Quantum Max Cut on a polyhedron of 12 triangles and 4 quadrilaterals

On 12 qubits, hᵢⱼ = (1 − SWAPᵢⱼ)/2 projects on a singlet. Bound the top eigenvalue λ of Σ hᵢⱼ over the 26 edges 1–2, 1–4, 1–5, 1–9, 2–3, 2–9, 2–11, 3–4, 3–6, 3–11, 4–5, 4–6, 5–6, 5–7, 5–8, 6–7, 6–12, 7–8, 7–12, 8–9, 8–10, 9–10, 9–11, 10–11, 10–12, 11–12.

Bounds are rounded outwards (lower ones down, upper ones up). Percentages come from the printed bounds, and the share of λ that the matching achieves is rounded down.

Any state's score bounds λ from below. A maximum cut, {1,2,4,6,8,11,12} | {3,5,7,9,10}, misses 1–2, 1–4, 2–11, 4–6, 5–7, 6–12, 9–10, 11–12, and scores 18/2 as a product state. Singlets on the matching 1–9, 2–11, 3–4, 5–7, 6–12, 8–10 leave 1/4 on the other edges, and score 6 + 20/4 = 11.

From above, a star of d edges has Σh ≤ (d+1)/2, so the positive parts of 2⟨h⟩ − 1 form a fractional matching. Its dual, yᵢ + yⱼ ≥ 1 with y = 1/2 on every vertex, gives λ ≤ (26 + 6)/2 = 16.

Squares of Hermitian operators are nonnegative, and expand by h² = h and {hᵢⱼ, hᵢₖ} = (hᵢⱼ + hᵢₖ − hⱼₖ)/2. Images are under the 8 symmetries generated by (2 4)(5 9)(6 11)(7 10), (1 3)(5 6)(8 12)(9 11) and (1 8)(2 10)(3 12)(4 7).
  (6 − 3(h₁,₂ + h₁,₄) − 2(h₁,₅ + h₁,₉))² = 36 − 16.5(h₁,₂ + h₁,₄) − 12(h₁,₅ + h₁,₉) − 4.5h₂,₄ − 3(h₂,₅ + h₂,₉ + h₄,₅ + h₄,₉) − 2h₅,₉, weight 7, 4 images
  (6 − 2(h₁,₅ + h₅,₈) − (h₄,₅ + h₅,₇) − 4h₅,₆)² = 36 − 12(h₁,₅ + h₅,₈) − 6.5(h₄,₅ + h₅,₇) − 20h₅,₆ − (h₁,₄ + h₁,₇ + h₄,₈ + h₇,₈) − 4(h₁,₆ + h₆,₈) − 2(h₁,₈ + h₄,₆ + h₆,₇) − 0.5h₄,₇, weight 3, 4 images
  (3 − 2(h₁,₂ + h₁,₉ + h₂,₉))² = 9 − 6(h₁,₂ + h₁,₉ + h₂,₉), weight 25, 8 images
  (3 − 2(h₂,₉ + h₂,₁₁ + h₉,₁₁))² = 9 − 6(h₂,₉ + h₂,₁₁ + h₉,₁₁), weight 12, 4 images
The weighted sum is ≥ 0, with constant 4×7×36 + 4×3×36 + 8×25×9 + 4×12×9 = 3672. Dropping non-edges, each coefficient of −h should reach 269:
  8 edges like 1–2: 7×16.5 + 3×1 + 25×6 = 268.5, short by 0.5 each
  8 edges like 1–5: 7×12 + 3×12 + 25×6 = 270
  8 edges like 2–9: 7×3 + 3×6.5 + 3×2 + 25×6 + 12×6 = 268.5, short by 0.5 each
  5–6, 9–11: 2×3×20 + 2×12×6 = 264, short by 5 each
Since h ≤ 1, λ ≤ (3672 + 18)/269 < 13.7175.

Diagonalization certifies 12.5642 ≤ λ ≤ 12.5643. Measured from the lower end, the stars are 27% off and these squares 9.2%. At level k of a hierarchy, a semidefinite program finds the best sum of squares of degree-k polynomials in Paulis or swaps:
  Pauli level 1 (15 moments): λ ≤ 16.6697, 33% off
  swap level 1 (240 moments, 0.1 s): λ ≤ 12.9613, 3.2% off
  Pauli level 2 (240 moments, 0.3 s): λ ≤ 12.7476, 1.5% off

Uncertified ⟨h⟩ at swap level 1 (in brackets, the top eigenstate), for one edge of each symmetry class: 0.61 (0.67) on 1–2, 0.46 (0.40) on 1–5, 0.38 (0.29) on 2–9, 0.65 (0.83) on 5–6. The relaxation puts 17.512 on the 55 pairs within {1…9,11,12}, where a total spin ≥ 1/2 allows (11 − 1)(11 + 3)/8 = 17.5. That constraint with its symmetry images gains almost nothing.

Total spin 6 scores 0. For each lower total spin S, the top eigenvalue, and its bound from swap level 1 with ⟨hS²⟩ = S(S+1)⟨h⟩ imposed:
  S = 5, irrep [11,1], dimension 12 − 1 = 11: x/2 ≈ 3.618, where x² − 10x + 20 = 0; bound 3.715
  S = 4, irrep [10,2], dimension 66 − 12 = 54: 6.802; bound 7.043
  S = 3, irrep [9,3], dimension 220 − 66 = 154: 9.213; bound 9.535
  S = 2, irrep [8,4], dimension 495 − 220 = 275: 11.049; bound 11.348
  S = 1, irrep [7,5], dimension 792 − 495 = 297: 11.904; bound 12.520
  S = 0, irrep [6,6], dimension 924 − 792 = 132: 12.564; bound 12.955
Only S = 0 has a bound reaching λ.

By the printed squares alone, the matching achieves 11/13.7175 ≥ 80.1% of λ.